Slowest relaxation of exchange of quanta between equally spaced levels

N particles react by
A + C ⇌ 2B, k = 2 forward, 1 back
A + D ⇌ B + C, k = 2 forward, 1 back
A + E ⇌ B + D, k = 4 forward, 3 back
A + E ⇌ 2C, k = 4 forward, 3 back
B + D ⇌ 2C, k = 1 forward, 1 back
B + E ⇌ C + D, k = 2 forward, 3 back
C + E ⇌ 2D, k = 2 forward, 3 back
at rates k·nn′/N, or k·n(n − 1)/N for like reactants. Bound the master equation's least nonzero decay rate Δ, over all compositions, as N → ∞.

All bounds are rounded outwards (lower ones down, upper ones up). The percentage width comes from the printed bounds.

Write dp/dt = −Hp/N. Detailed balance holds at A:B:C:D:E = 1:2:2:2:3, so H is similar to a sum of positive terms hᵢⱼ, one for each pair of particles. It conserves n(B) + 2n(C) + 3n(D) + 4n(E). Two particles: H = [[2,−2], [−2,2]] on AC,BB; H = [[2,−1], [−2,1]] on AD,BC; H = [[8,−3,−6], [−4,4,−2], [−4,−1,8]] on AE,BD,CC; H = [[2,−3], [−2,3]] on BE,CD; H = [[2,−6], [−2,6]] on CE,DD; and H = 0 on any other pair. So a pair term has norm at most 13.163.

Upper bounds. The fractions obey a′ = −2ac − 2ad − 8ae + b² + bc + 3bd + 3c², b′ = 4ac + 2ad + 4ae − 2b² − bc − 4bd − 2be + c² + 3cd, c′ = −2ac + 2ad + 8ae + b² − bc + 2bd + 2be − 8c² − 3cd − 2ce + 3d², d′ = −2ad + 4ae + bc − 4bd + 2be + c² − 3cd + 4ce − 6d², e′ = −8ae + 3bd − 2be + 3c² + 3cd − 2ce + 3d². Near an equilibrium, linear observables are eigenfunctions up to an error of order 1/√N, so each nonzero eigenvalue x of the linearized dynamics is at least Δ. Among the species present, its matrix is minus the Jacobian. For absent species it is instead minus the rate matrix of one such particle in that background, which counts as lost when a reaction leaves two of them. A search for equilibria with low x gave these examples. By composition A:B:C:D:E,
1:0:0:0:0 has [[0,0,0,0,0], [0,0,0,0,0], [0,0,2,0,0], [0,0,0,2,0], [0,0,0,0,8]], x²(x − 2)²(x − 8) = 0, so Δ ≤ 2.
0:0:0:0:1 has [[8,0,0,0,0], [0,2,0,0,0], [0,0,2,0,0], [0,0,0,0,0], [0,0,0,0,0]], x²(x − 2)²(x − 8) = 0, so Δ ≤ 2.
432:144:24:4:1 has [[64,−324,576,432,3456], [−108,618,−1644,−360,−1440], [32,−274,1406,−1104,−3696], [4,−10,−184,1560,−2112], [8,−10,−154,−528,3792]]/605, so Δ ≤ 1.731.
1:2:2:2:3 has [[16,−6,−6,−2,4], [−12,12,−6,0,0], [−12,−6,24,−6,−4], [−4,0,−6,20,−8], [12,0,−6,−12,8]]/5, x²(5x − 32)(25x² − 240x + 552) = 0, so Δ ≤ (24 − 2√6)/5 ≤ 3.821.
1:4:8:16:48 has [[432,−64,−50,−10,8], [−256,184,−64,−10,4], [−400,−128,278,−82,0], [−160,−40,−164,234,−44], [384,48,0,−132,32]]/77, x²(456533x³ − 6877640x² + 32873764x − 49513696) = 0, so Δ ≤ 3.130.

Lower bounds. H² sums products of pair terms that coincide (≥ 0), share one particle (T) or are disjoint (R ≥ 0). If T + tR ≥ κH for n particles and some fixed t, averaging over the n-subsets of N particles gives T + tR(n − 3)/(N − 3) ≥ κH(N − 2)/(n − 2). For large N the left side is at most H², so Δ ≥ κ/(n − 2). For n = 3, κ is the least generalized eigenvalue away from the zero mode. On the classes of connected states on which H acts, leaving out repeated spectra:
AAC,ABB: H = [[4,−2], [−4,2]], T = [[8,−4], [−8,4]], κ = 2
AAD,ABC,BBB: H = [[4,−1,0], [−4,3,−6], [0,−2,6]], T = [[8,−4,6], [−16,14,−30], [8,−10,24]], κ² − 6κ + 6 = 0, κ = 3 − √3
AAE,ABD,ACC,BBC: H = [[16,−3,−6,0], [−8,6,−2,−2], [−8,−1,12,−2], [0,−2,−4,4]], T = [[128,−30,−72,18], [−80,30,20,−10], [−96,10,96,−22], [48,−10,−44,14]], 14κ³ − 219κ² + 828κ − 640 = 0, κ = 1.040
ABE,ACD,BBD,BCC: H = [[10,−3,−6,−6], [−2,7,−2,−2], [−4,−2,10,−2], [−4,−2,−2,10]], T = [[44,−12,−42,−12], [−8,34,−10,−12], [−28,−10,64,−12], [−8,−12,−12,36]], 24κ³ − 349κ² + 1625κ − 2406 = 0, κ = 3.150
ACE,ADD,BBE,BCD,CCC: H = [[12,−6,−2,−3,−18], [−2,10,0,−1,0], [−2,0,6,−3,0], [−4,−4,−4,8,−6], [−4,0,0,−1,24]], T = [[120,−72,−16,0,−360], [−24,56,8,−9,42], [−16,24,24,−21,54], [0,−36,−28,50,−120], [−80,28,12,−20,384]], 107κ⁴ − 3272κ³ + 30880κ² − 112808κ + 133040 = 0, κ = 2.307
ADE,BCE,BDD,CCD: H = [[10,−1,−6,−6], [−2,5,−6,−6], [−4,−2,14,−2], [−4,−2,−2,14]], T = [[44,12,−66,−36], [24,22,−42,−60], [−44,−14,128,−20], [−24,−20,−20,116]], 24κ³ − 457κ² + 2453κ − 2602 = 0, κ = 1.398
AEE,BDE,CCE,CDD: H = [[16,−3,−6,0], [−8,6,−2,−6], [−8,−1,12,−6], [0,−2,−4,12]], T = [[128,−30,−72,54], [−80,34,36,−66], [−96,18,96,−90], [48,−22,−60,102]], 14κ³ − 277κ² + 1500κ − 2400 = 0, κ = 3.073
BEE,CDE,DDD: H = [[4,−3,0], [−4,5,−18], [0,−2,18]], T = [[8,−12,54], [−16,42,−270], [8,−30,216]], κ² − 14κ + 18 = 0, κ = 7 − √31
So Δ ≥ 1.04.
For n = 4, t = 1, κ is the least generalized eigenvalue away from the zero mode. On the worst classes of connected states on which H acts, leaving out repeated spectra:
AAAC,AABB: H = [[6,−2], [−6,2]], T + R = [[24,−8], [−24,8]], κ = 4
AAAD,AABC,ABBB: H = [[6,−1,0], [−6,5,−6], [0,−4,6]], T + R = [[24,−8,6], [−48,36,−42], [24,−28,36]], κ² − 10κ + 20 = 0, κ = 5 − √5
AAAE,AABD,AACC,ABBC,BBBB: H = [[24,−3,−6,0,0], [−12,8,−2,−2,0], [−12,−1,16,−2,0], [0,−4,−8,6,−12], [0,0,0,−2,12]], T + R = [[384,−60,−144,18,0], [−240,68,40,−18,24], [−288,20,224,−34,24], [144,−36,−136,62,−168], [0,8,16,−28,120]], 18κ⁴ − 725κ³ + 9690κ² − 49568κ + 73792 = 0, κ = 2.486
AABE,AACD,ABBD,ABCC,BBBC: H = [[18,−3,−6,−6,0], [−2,11,−2,−2,0], [−8,−4,12,−2,−3], [−8,−4,−2,14,−6], [0,0,−2,−4,9]], T + R = [[216,−24,−102,−84,54], [−16,100,−22,−28,18], [−136,−44,136,16,−42], [−112,−56,16,168,−108], [48,24,−28,−72,78]], 44κ⁴ − 1689κ³ + 22780κ² − 126284κ + 235024 = 0, κ = 3.836
BEEE,CDEE,DDDE: H = [[6,−3,0], [−6,7,−18], [0,−4,18]], T + R = [[24,−24,54], [−48,92,−306], [24,−68,252]], κ² − 18κ + 44 = 0, κ = 9 − √37
So Δ ≥ 1.24.

Lower bounds on Δ as n grows. Knabe's version uses only the n-particle gap ε and the pair term's norm, and the other columns are κ/(n − 2):
n | largest matrix | gap ε of H ≥ | Knabe (ε − 13.163)/(n − 2) | t = 0 | t = 1 | t = 100 | seconds
3 | 5 | 4.438 | none | 1.04 | 1.04 | 1.04 | 0.08
4 | 8 | 6 | none | 1.22 | 1.24 | 1.27 | 0.1
5 | 12 | 7.627 | none | 1.31 | 1.33 | 1.36 | 0.1
7 | 24 | 11 | none | 1.42 | 1.44 | 1.45 | 0.3
10 | 55 | 15.94 | 0.347 | 1.50 | 1.52 | 1.53 | 0.5
15 | 150 | 24.29 | 0.855 | 1.55 | 1.57 | 1.57 | 2

So 1.57 ≤ Δ ≤ 1.731, a width of 9.3% of the upper bound. A worst state (uncertified) at n = 15, t = 100 has mean composition 77:17:1:4:1%, against 71:24:4:1:<1% for the best equilibrium above.